Josephson array at offset charge 1/2 on the body-centred cubic lattice: moment bootstrap

On the infinite body-centred cubic lattice, each site has a phase θ and an integer charge n = −i∂/∂θ. A site has 8 neighbours. With ν = n − 1/2 and θ_ij = θ_i − θ_j,
H = ½ Σ ν_i² − 0.02 Σ_⟨ij⟩ cos θ_ij.
Bound the ground-state energy per site, e.

Bounds and proved ranges are rounded outwards (lower ends down, upper ends up). Gaps come from the rounded bounds.

A first lower bound is an uncertainty relation. Let C + iS = 0.02 Σ_j exp i(θ − θ_j) around a site, so that C² + S² ≤ 0.0256. For A = ν − i(0.9)S, A†A ≥ 0 reads ν² ≥ 0.9C − 0.81S². A site's energy is at least ½ν² − ½C ≥ 0.405C² − 0.05C − 0.010368, so e ≥ −0.012. Using instead ν² ≥ 1/4 and C ≤ 0.16 gives 0.045.

Trial states give the upper bounds 0.1034 from a mean-field product with ⟨n⟩ = 0.50 and |⟨exp iθ⟩| = 0.54; 0.1032 from a product of clusters of 4 sites.

The bootstrap works with the moments of a large periodic lattice's ground state, which stays a ground state when averaged over the space group, complex conjugation, the global phase and (θ, ν) → (−θ, −ν). Let 1 be a neighbour of site 0, with a prime for another such neighbour, and average over the choices. Products are Weyl-ordered. Then
e = ½⟨ν²⟩ − 0.08⟨cos(θ₀ − θ₁)⟩.
Minimizing this under constraints that the ground state obeys gives a lower bound. For any operators O, the matrix ⟨O†O′⟩ is positive (positivity), and ⟨[H, O]⟩ = 0 (stationarity). As no O can lower the energy, the matrix G(O, O′) = ½⟨O†[H, O′] + O′†[H, O]⟩ is positive too (stability). For example,
⟨[H, ν₀ exp i(θ₀ − θ₁)]⟩ = −0.01 − 0.07⟨cos(θ₁ − θ₁′)⟩ − ⟨ν₀ν₁ cos(θ₀ − θ₁)⟩ + ⟨ν₀² cos(θ₀ − θ₁)⟩ + 0.01⟨cos(2θ₀ − 2θ₁)⟩ + 0.07⟨cos(2θ₀ − θ₁ − θ₁′)⟩ = 0
G(ν, ν) = 0.08⟨cos(θ₀ − θ₁)⟩
G(exp(iθ), exp(iθ)) = 1/2
G(ν exp(iθ), ν exp(iθ)) = 1/8 + (3/2)⟨ν²⟩ + 0.08⟨cos(θ₀ − θ₁)⟩
G(exp(iθ), ν exp(iθ)) = 1/4 + ⟨ν²⟩

The first rung is positivity for the operators 1, ν₀, and ν_j and exp ±iθ_0j for the 8 neighbours j of site 0. Later rungs add stationarity and stability, which grow with the moments in use, and these groups of operators (not counting any that the first rung has):
phases (9 operators): exp iθ within one step
two-step (108 operators): exp iθ_ik for two-step paths ijk that contain site 0
doubles (16 operators): exp 2iθ_ij on bonds at site 0
kicks (50 operators): exp iθ_i times 1, ν_i, ν_j or exp iθ_ij on the same bonds
currents (32 operators): ν_i exp ±iθ_ij there
integers: ⟨O†N(N − 1)O′⟩ is positive for phase factors O, as N = n₀ or n₀ + n_j is a whole number
Each dual certificate is checked in interval arithmetic. Its residual is controlled by a priori bounds from ⟨ν²⟩ ≤ 0.42, which holds because e is at most the energy of n = 0.

Each row keeps the earlier constraints. Where there was a choice, the first column shows the gap that each candidate would leave, and the best was taken. Gaps to 0.1032 are relative to the best trial state's gain over the state n = 0, which is 1/8 − 0.1032 = 0.0218.
gap if added | added | moments | largest matrix | e ≥ | gap | seconds (other candidates excluded)
– | first rung | 13 | 26 | −0.0070 | 506% | 0.02
phases 506%, two-step 483%, doubles 491%, kicks 478%, currents 478%, integers 121%, stationarity 506%, stability 506% | integers | 71 | 26 | 0.0769 | 121% | 0.04
phases 121%, two-step 99%, doubles 93%, kicks 40%, currents 49%, stationarity 121%, stability 121% | kicks | 87 | 50 | 0.0945 | 40% | 0.1
phases 40%, two-step 39%, doubles 40%, currents 36%, stationarity 40%, stability 40% | currents | 90 | 58 | 0.0954 | 36% | 0.2
phases 36%, two-step 21%, doubles 35%, stationarity 35%, stability 36% | two-step | 496 | 166 | 0.0986 | 21% | 2
phases 21%, doubles 21%, stationarity 21%, stability 21% | doubles | 525 | 182 | 0.0986 | 21% | 3
phases 21%, stationarity 21%, stability 21% | stationarity | 525 | 182 | 0.0986 | 21% | 3
phases 21%, stability 21% | stability | 764 | 182 | 0.0986 | 21% | 8
– | phases | 764 | 182 | 0.0986 | 21% | 9
The last rung has 37 stationarity equations. Its gap is 478% without integers, 35% without currents, 30% without two-step and still 21% without any one of stationarity, stability, doubles, kicks or phases.

Some optimal moments of the first and last rungs follow. They are uncertified, and quantities at an optimum use their unrounded values. Extremizing a moment on the last rung, with the energy held below the best trial state's, proves a range for it. A dash marks a first-rung moment that isn't in e, or a range that wasn't calculated.
moment | first rung | last rung | proved range
⟨ν²⟩ | 0.013 | 0.254 | 0.250 to 0.267
⟨cos(θ₀ − θ₁)⟩ | 0.17 | 0.35 | 0.27 to 0.38
⟨ν₀ν₁⟩ | – | −0.03 | −0.13 to 0.08
⟨cos(2θ₀ − 2θ₁)⟩ | – | −0.004 | –
At the last optimum, G(exp(iθ), ν exp(iθ))² ≤ G(exp(iθ), exp(iθ)) G(ν exp(iθ), ν exp(iθ)) reads 0.504² ≤ 0.500 × 0.533. In all, 0.0986 ≤ e ≤ 0.1032.

With integers, kicks, currents, two-step and doubles added, at other Josephson couplings:
factor | e ≥ | trial state's e | ⟨ν²⟩
1/4 | 0.1187 | 0.1199 | 0.2499 to 0.2539
1/2 | 0.1122 | 0.1145 | 0.2499 to 0.2594
2 | 0.0685 | 0.0778 | 0.249 to 0.316
4 | −0.003 | 0.017 | 0.25 to 0.41